Exactly solvable pieces for the spin-1/2 Heisenberg model on the rectangular lattice, J = (1/3, 1)

Spins 1/2 sit on the infinite rectangular lattice (a square lattice of coupled chains). Its 2D cell has one site (A), and A(1,0) is A shifted by (1,0) cells. Each cell's two bonds form two symmetry classes:
class 1, J₁ = 1/3: A–A(1,0) (making chains)
class 2, J₂ = 1: A–A(0,1) (making chains)
H = Σ J Sᵢ·Sⱼ counts each bond once, with ħ = 1. Bound the ground-state energy per site, e.

Decimal bounds are rounded outwards (lower ones down, upper ones up). Gaps and percentages come from the printed numbers.

Let cₖ be the mean of ⟨S·S⟩ over class k. The classes have 1 and 1 bonds per site, so e = (1/3)c₁ + c₂. An operator inequality on a small piece, averaged over its symmetry copies, constrains c₁ and c₂ in any state. Minimizing e under such constraints gives a lower bound. A piece's sites are numbered as listed, and a sum of spins shares its letter with its quantum number.

Single bonds allow −3/4 ≤ c₁, c₂ ≤ 1/4, so e ≥ −1, with the optimum c = (−3/4, −3/4).

Stars.
(a) On the two-arm star {A, A(0,1), A(0,−1)}, K = S₂+S₃ and T = S₁+K give S₁·K = (1/2)T(T+1) − (1/2)K(K+1) − 3/8, with minimum −1 at (K, T) = (1, 1/2) (next 0 at (0, 1/2), then 1/2 at (1, 3/2)). Its two bonds of class 2 give 2c₂ ≥ −1, which the last optimum's −3/2 violates.
(b) On the three-arm star {A, A(1,0), A(0,1), A(0,−1)}, K = S₂+S₃+S₄ and T = S₁+K give S₁·K = (1/2)T(T+1) − (1/2)K(K+1) − 3/8, with minimum −5/4 at (K, T) = (3/2, 1) (next −3/4 at (1/2, 0), then 1/4 at (1/2, 1)). Its bonds 1–2 (class 1) and 1–3, 1–4 (class 2) give c₁ + 2c₂ ≥ −5/4, which the last optimum's −9/4 violates.
By (a) and (b), e = (1/6)(2c₂) + (1/3)(c₁ + 2c₂) ≥ −1/6 − 5/12 = −7/12, now at c = (−1/4, −1/2).

Complete multipartite pieces.
(c) On the square {A, A(1,1), A(1,0), A(0,1)} (opposite corners first), K = S₁+S₂, L = S₃+S₄ and T = K+L give K·L = (1/2)T(T+1) − (1/2)L(L+1) − (1/2)K(K+1), with minimum −2 at (K, L, T) = (1, 1, 0) (next −1 at (1, 1, 1)). Its bonds 1–3, 2–4 (class 1) and 1–4, 2–3 (class 2) give 2c₁ + 2c₂ ≥ −2, which the last optimum's −3/2 satisfies.
They gain nothing, as c = (−1/4, −1/2) still satisfies the one inequality kept for these pieces.

Trial states give upper bounds.
Put A up, reversing with each step along the first or second axis. Then 1 of 1 and 1 of 1 bonds are antiparallel, so c = (−1/4, −1/4) and e ≤ −1/3 < −0.3333.
On each antiparallel bond of class 2, with i up and j down, now apply exp(−2iθ SˣᵢSʸⱼ), and write s = sin θ, u = cos θ. These gates commute, and a partner of spin S shortens a site's mean spin by u^(2S). Summing 2S over a site's partners gives m = 2. With g = uᵐ⁻¹, a gated bond's ⟨S·S⟩ is multiplied by gᵢgⱼ + s(gᵢ + gⱼ), and any other's by u^(2S) for each partner that its ends don't share:
  c₁ = −(1/4)u⁴
  c₂ = −(1/4)u² − (1/2)su
At s = 0.44, c ≈ (−0.16257, −0.39916) and e ≤ −0.4533.
Or isolate the bond {A, A(0,1)}, repeated by (1,1) and (1,−1). Rotation-averaged ground states make all other bonds vanish. So e ≤ (−3/4)/2 = −3/8 = −0.375.

Each row keeps the pieces above it, except in the last column. Gaps run from the exact fractions above to the −0.4533 of the gated state, relative to its magnitude.
pieces added | inequalities kept for these pieces (the strongest for each left side) | e ≥ | gap | e ≥ from these and single bonds
single bonds | 4 | −1.0000 | 121% | −1.0000
stars | 5 | −0.5834 | 29% | −0.5834
complete multipartite pieces | 1 | −0.5834 | 29% | −0.8334
The last column also rests on:
  for complete multipartite pieces, e = (2/3)c₂ + (1/6)(2c₁ + 2c₂) ≥ −1/2 − 1/3 = −5/6
Of the inequalities kept in all rows together, three aren't printed above, as no bound in the table needs them.

So −0.5834 ≤ e ≤ −0.4533. The gated state leaves slack 0.2017 in (a) and 0.2891 in (b). Multiplied by 1/6 and 1/3, that is 26% and 74% of the gap of 0.1301. With e ≤ −0.4533, the inequalities above force c₁ ≤ 0.141; −0.500 ≤ c₂ ≤ −0.203.

Varying J₁ alone also uses:
  2c₁ + c₂ ≥ −5/4, from equal weights on the three-arm star {A, A(1,0), A(−1,0), A(0,1)}
  2c₁ + 2c₂ ≥ −3/2, from equal weights on the four-arm star {A, A(1,0), A(−1,0), A(0,1), A(0,−1)}
The bound is then a broken line:
J₁ | optimal c | e ≥
0 to 1 | (−1/4, −1/2) | −1/2 − (1/4)J₁
1 to 2 | (−1/2, −1/4) | −1/4 − (1/2)J₁